Which excitation classes a density-matrix bound needs: dioxygen difluoride (FOOF), (6e, 6o)

The model geometry is C2, with these bond lengths in Å: O1–F1, O2–F2 1.47; O1–O2 1.24. Angle: F1–O1–O2 109°. Dihedral: F1–O1–O2–F2 −87°. H is the Coulomb Hamiltonian of 6 electrons in the 6 natural orbitals of a ¹A CASSCF/cc-pVDZ solution, with 14 inner orbitals (7 a, 7 b) kept full. This finite model is defined by its integrals in double precision, and its lower bounds say nothing about the continuum.

Orbitals (C2 labels; main atomic weights):
1 (a): σ(O1–O2); O 2p 96%
2 (a): σ(O–F); F 2p 55%, O 2p 44%
3 (b): σ(O–F); F 2p 56%, O 2p 44%
4 (b), 5 (a): σ*(O–F); O 2p 51%, F 2p 40%
6 (b): σ*(O1–O2); O 2p 77%, O 2s 16%

The determinant Φ with occupations |222000⟩ lies at −348.2234 hartree. E is H's lowest singlet eigenvalue, in millihartree (mEh) from there, and −E will be called the correlation energy. If operators are sorted by whether each index is filled or empty in Φ, which classes tighten the lower bound?

Energy bounds are rounded outwards (lower ones down, upper ones up). The gaps and percentages that follow come from the printed numbers.

⟨H⟩ is linear in the one- and two-electron density matrices (the moments), so its minimum under conditions that every state obeys is a lower bound, here certified in interval arithmetic. The minimizing moments are called the optimum. With annihilators a, occupations n = a†a and their total N, ⟨B†B⟩ ≥ 0 for any linear combination B of monomials aa (D), a†a† (Q) or a†a (G). For aaa (T1) or a†aa (T2), the three-electron terms cancel in ⟨B†B + BB†⟩ ≥ 0. The moments are spin-invariant, and obey the sum rules ⟨X(N − 6)⟩ = ⟨XS_z⟩ = 0 for X = 1 or a†a.

Full CI (92 ¹A functions) gives a state Ψ with the leading weights |222000⟩ 0.873, |211110⟩ 0.053, |220200⟩ 0.015, |202020⟩ 0.015, |220020⟩ 0.012, |202200⟩ 0.011 and occupations 1.969, 1.884, 1.882, 0.118, 0.116, 0.030. Ψ proves E ≤ −169.695 and is numerically exact, so a lower bound's gap to that is its own slack. DQG gives E ≥ −174.92 in 0.2 s, a gap of 5.225 mEh, or 3.1% of the correlation energy.

Write o for an annihilator on the filled orbitals 1, 2 and 3, and v for one on the empty 4, 5 and 6. The column Φ has ⟨B†B⟩, or ⟨B†B + BB†⟩, in Φ for a monomial B on distinct spin orbitals. Moments are uncertified. Barring one class of monomials from the B of DQG gives:
class | monomials | Φ | E ≥ without it | factor on the gap
oo (D) | C(6,2) = 15 | 1 | −178.12 | ×1.61
ov (D) | 6×6 = 36 | 0 | −176.23 | ×1.25
vv (D) | C(6,2) = 15 | 0 | −178.30 | ×1.65
o†o† (Q) | C(6,2) = 15 | 0 | −176.45 | ×1.29
o†v† (Q) | 6×6 = 36 | 0 | −175.42 | ×1.10
v†v† (Q) | C(6,2) = 15 | 1 | −176.41 | ×1.29
o†o (G) | 6×6 = 36 | 0 | −335.8 | ×31.8
o†v (G) | 6×6 = 36 | 0 | −447 | ×53.1
v†o (G) | 6×6 = 36 | 1 | −413 | ×46.6
v†v (G) | 6×6 = 36 | 0 | −338.6 | ×32.3

Without vv, the optimum violates D, for example on orbitals 2 [σ(O–F)], 5 [σ*(O–F)] and 6 [σ*(O1–O2)]. Take B₁ = a₂↓a₂↑, B₂ = a₆↓a₆↑ and B₃ = a₅↓a₅↑.
rounded mean of | Ψ | optimum
B₁†B₁ = n₂↑n₂↓ | 0.914 | 0.910
B₂†B₂ = n₆↑n₆↓ | 0.012 | 0.015
B₃†B₃ = n₅↑n₅↓ | 0.030 | 0.015
B₁†B₂ = a†₂↑a†₂↓a₆↓a₆↑ | −0.003 | −0.035
B₁†B₃ = a†₂↑a†₂↓a₅↓a₅↑ | −0.122 | −0.134
B₂†B₃ = a†₆↑a†₆↓a₅↓a₅↑ | 0.001 | −0.015
For B = B₁ + 3B₂ + 4B₃, the last column gives ⟨B†B⟩ = 0.910 + 9×0.015 + 16×0.015 − 6×0.035 − 8×0.134 − 24×0.015 = −0.357, against 0.532 in Ψ.

Without o†o†, the optimum violates Q, for example on orbitals 2 [σ(O–F)] and 5 [σ*(O–F)]. Take B₁ = a†₅↑a†₅↓ and B₂ = a†₂↑a†₂↓.
rounded mean of | Ψ | optimum
B₁†B₁ = (1−n₅↑)(1−n₅↓) = 1 − n₅↑ − n₅↓ + n₅↑n₅↓ | 0.914 | 0.911
B₂†B₂ = (1−n₂↑)(1−n₂↓) = 1 − n₂↑ − n₂↓ + n₂↑n₂↓ | 0.030 | 0.012
B₁†B₂ = a₅↓a₅↑a†₂↑a†₂↓ = a†₂↑a†₂↓a₅↓a₅↑ | −0.122 | −0.132
In the last column the cross term's size exceeds the Cauchy–Schwarz limit √(0.911×0.012) = 0.105. For B = B₁ + 6B₂, ⟨B†B⟩ = 0.911 + 36×0.012 − 12×0.132 = −0.241, against 0.530 in Ψ.

Without o†v, the optimum violates G, for example on orbitals 2, 3 [σ(O–F)] and 4, 5 [σ*(O–F)]. Take B₁ = a†₅↓a₂↓, B₂ = a†₂↑a₅↑ and B₃ = a†₃↓a₄↓.
rounded mean of | Ψ | optimum
B₁†B₁ = n₂↓(1−n₅↓) = n₂↓ − n₂↓n₅↓ | 0.917 | 0.852
B₂†B₂ = (1−n₂↑)n₅↑ = n₅↑ − n₂↑n₅↑ | 0.033 | 0.125
B₃†B₃ = (1−n₃↓)n₄↓ = n₄↓ − n₃↓n₄↓ | 0.034 | 0.125
B₁†B₂ = a†₂↓a₅↓a†₂↑a₅↑ = a†₂↑a†₂↓a₅↓a₅↑ | −0.122 | −0.334
B₁†B₃ = a†₂↓a₅↓a†₃↓a₄↓ = −a†₂↓a†₃↓a₅↓a₄↓ | −0.010 | −0.309
B₂†B₃ = a†₅↑a₂↑a†₃↓a₄↓ = −a†₃↓a†₅↑a₄↓a₂↑ | 0.002 | −0.015
For B = B₁ + B₂ + B₃, the last column gives ⟨B†B⟩ = 0.852 + 0.125 + 0.125 − 2×0.334 − 2×0.309 − 2×0.015 = −0.214, against 0.724 in Ψ.

Now add one three-index class to DQG. An eigenvalue is the least value of a condition's mean square over B with coefficients of norm 1, here at the DQG optimum (– if above −10⁻⁵).
class | monomials | Φ | eigenvalue | E ≥ | gap closed
ooo (T1) | C(6,3) = 20 | 1 | – | −174.92 | 0%
oov (T1) | C(6,2)×6 = 90 | 0 | −0.0043 | −172.37 | 49%
ovv (T1) | 6×C(6,2) = 90 | 0 | −0.0042 | −172.66 | 43%
vvv (T1) | C(6,3) = 20 | 1 | – | −174.92 | 0%
o†oo (T2) | 6×C(6,2) = 90 | 0 | −0.00081 | −174.88 | 0.8%
o†ov (T2) | 6×6×6 = 216 | 0 | −0.0058 | −172.24 | 51%
o†vv (T2) | 6×C(6,2) = 90 | 1 | – | −174.92 | 0%
v†oo (T2) | 6×C(6,2) = 90 | 1 | – | −174.92 | 0%
v†ov (T2) | 6×6×6 = 216 | 0 | −0.0045 | −172.67 | 43%
v†vv (T2) | 6×C(6,2) = 90 | 0 | −0.00083 | −174.88 | 0.8%

Within o†ov, the DQG optimum violates T2, for example on orbitals 1 [σ(O1–O2)], 2 [σ(O–F)], 4 [σ*(O–F)] and 6 [σ*(O1–O2)]. Take B₁ = a†₂↓a₄↑a₁↑ and B₂ = a†₁↓a₆↑a₁↑ (braces are anticommutators).
rounded mean of | Ψ | DQG
{B₁†, B₁} = n₁↑(1−n₂↓)n₄↑ + (1−n₁↑)n₂↓(1−n₄↑) = n₂↓ − n₁↑n₂↓ + n₁↑n₄↑ − n₂↓n₄↑ | 0.0413 | 0.0331
{B₂†, B₂} = n₁↑(1−n₁↓)n₆↑ + (1−n₁↑)n₁↓(1−n₆↑) | 0.0008 | 0.0001
{B₁†, B₂} = −[n₁↑ + (1−n₁↑)]a†₁↓a†₄↑a₆↑a₂↓ = −a†₁↓a†₄↑a₆↑a₂↓ | −0.0045 | −0.0097
In the last column the cross term's size exceeds the Cauchy–Schwarz limit √(0.0331×0.0001) = 0.0018. For B = B₁ + 3B₂, ⟨B†B + BB†⟩ = 0.0331 + 9×0.0001 − 6×0.0097 = −0.0242, against 0.0215 in Ψ. Alone, this 2×2 block gives E ≥ −174.18, closing 14% of the gap.

Two classes in the same B also bring their cross terms. The best six of the 21 pairs within T1 or T2:
pair | their separate shares | E ≥ | gap closed
o†ov with v†ov | 51% and 43% | −171.658 | 62%
o†ov with v†vv | 51% and 0.8% | −171.74 | 61%
o†vv with v†ov | 0% and 43% | −171.76 | 60%
o†ov with v†oo | 51% and 0% | −171.80 | 60%
oov with ovv | 49% and 43% | −171.82 | 59%
o†oo with v†ov | 0.8% and 43% | −171.83 | 59%

Across o†ov and v†vv, the DQG optimum violates T2, for example on orbitals 1 [σ(O1–O2)], 3 [σ(O–F)], 5 [σ*(O–F)] and 6 [σ*(O1–O2)]. Take B₁ = a†₅↓a₆↓a₆↑ and B₂ = a†₃↓a₆↑a₁↓.
rounded mean of | Ψ | DQG
{B₁†, B₁} = (1−n₅↓)n₆↑n₆↓ + n₅↓(1−n₆↑)(1−n₆↓) = n₅↓ − n₅↓n₆↑ − n₅↓n₆↓ + n₆↑n₆↓ | 0.0676 | 0.0676
{B₂†, B₂} = n₁↓(1−n₃↓)n₆↑ + (1−n₁↓)n₃↓(1−n₆↑) | 0.0028 | 0.0005
{B₁†, B₂} = −[n₆↑ + (1−n₆↑)]a†₃↓a†₆↓a₅↓a₁↓ = −a†₃↓a†₆↓a₅↓a₁↓ | −0.0083 | −0.0117
In the last column the cross term's size exceeds the Cauchy–Schwarz limit √(0.0676×0.0005) = 0.0058. For B = B₁ + 4B₂, ⟨B†B + BB†⟩ = 0.0676 + 16×0.0005 − 8×0.0117 = −0.0180, against 0.0460 in Ψ. Alone, this 2×2 block gives E ≥ −174.90, closing 0.4% of the gap.

Across o†vv and v†ov, the DQG optimum violates T2, for example on orbitals 1 [σ(O1–O2)], 2, 3 [σ(O–F)], 4, 5 [σ*(O–F)] and 6 [σ*(O1–O2)]. Take B₁ = a†₁↑a₆↑a₅↑, B₂ = a†₄↓a₄↑a₃↓ and B₃ = a†₄↓a₅↑a₂↓, with {B₁†, B₂} = 0.
rounded mean of | Ψ | DQG
{B₁†, B₁} = (1−n₁↑)n₅↑n₆↑ + n₁↑(1−n₅↑)(1−n₆↑) = n₁↑ − n₁↑n₅↑ − n₁↑n₆↑ + n₅↑n₆↑ | 0.9284 | 0.9308
{B₂†, B₂} = n₃↓n₄↑(1−n₄↓) + (1−n₃↓)(1−n₄↑)n₄↓ | 0.0308 | 0.0323
{B₃†, B₃} = n₂↓(1−n₄↓)n₅↑ + (1−n₂↓)n₄↓(1−n₅↑) | 0.0257 | 0.0218
{B₁†, B₃} = [n₅↑ + (1−n₅↑)]a†₄↓a†₆↑a₂↓a₁↑ = a†₄↓a†₆↑a₂↓a₁↑ | −0.0260 | −0.0380
{B₂†, B₃} = [(1−n₄↓) + n₄↓]a†₃↓a†₄↑a₅↑a₂↓ = a†₃↓a†₄↑a₅↑a₂↓ | −0.0263 | −0.0265
For B = B₁ + 12B₂ + 15B₃, the last column gives ⟨B†B + BB†⟩ = 0.9308 + 144×0.0323 + 225×0.0218 − 30×0.0380 − 360×0.0265 = −0.1930, against 0.8981 in Ψ. Alone, this 3×3 block gives E ≥ −174.90, closing 0.4% of the gap.

From the best pair, classes are added according to the eigenvalue that they expose at the last optimum.
added | eigenvalue | spin-adapted operators | E ≥ | gap over −E | DQG gap closed | seconds
o†ov, v†ov | −0.0059 | 162 | −171.658 | 1.2% | 62% | 0.4
v†oo | −0.00072 | 198 | −171.217 | 0.90% | 71% | 0.5
v†vv | −0.0012 | 234 | −170.321 | 0.37% | 88% | 0.6
o†vv | −0.00015 | 270 | −170.144 | 0.26% | 91% | 0.7
o†oo | −0.00016 | 306 | −169.948 | 0.15% | 95% | 0.9
ooo, oov, ovv, vvv | not calculated | 396 | −169.946 | 0.15% | 95% | 1.1

With 41% of the operators, o†ov and v†ov bring 66% of what all of T1 and T2 bring.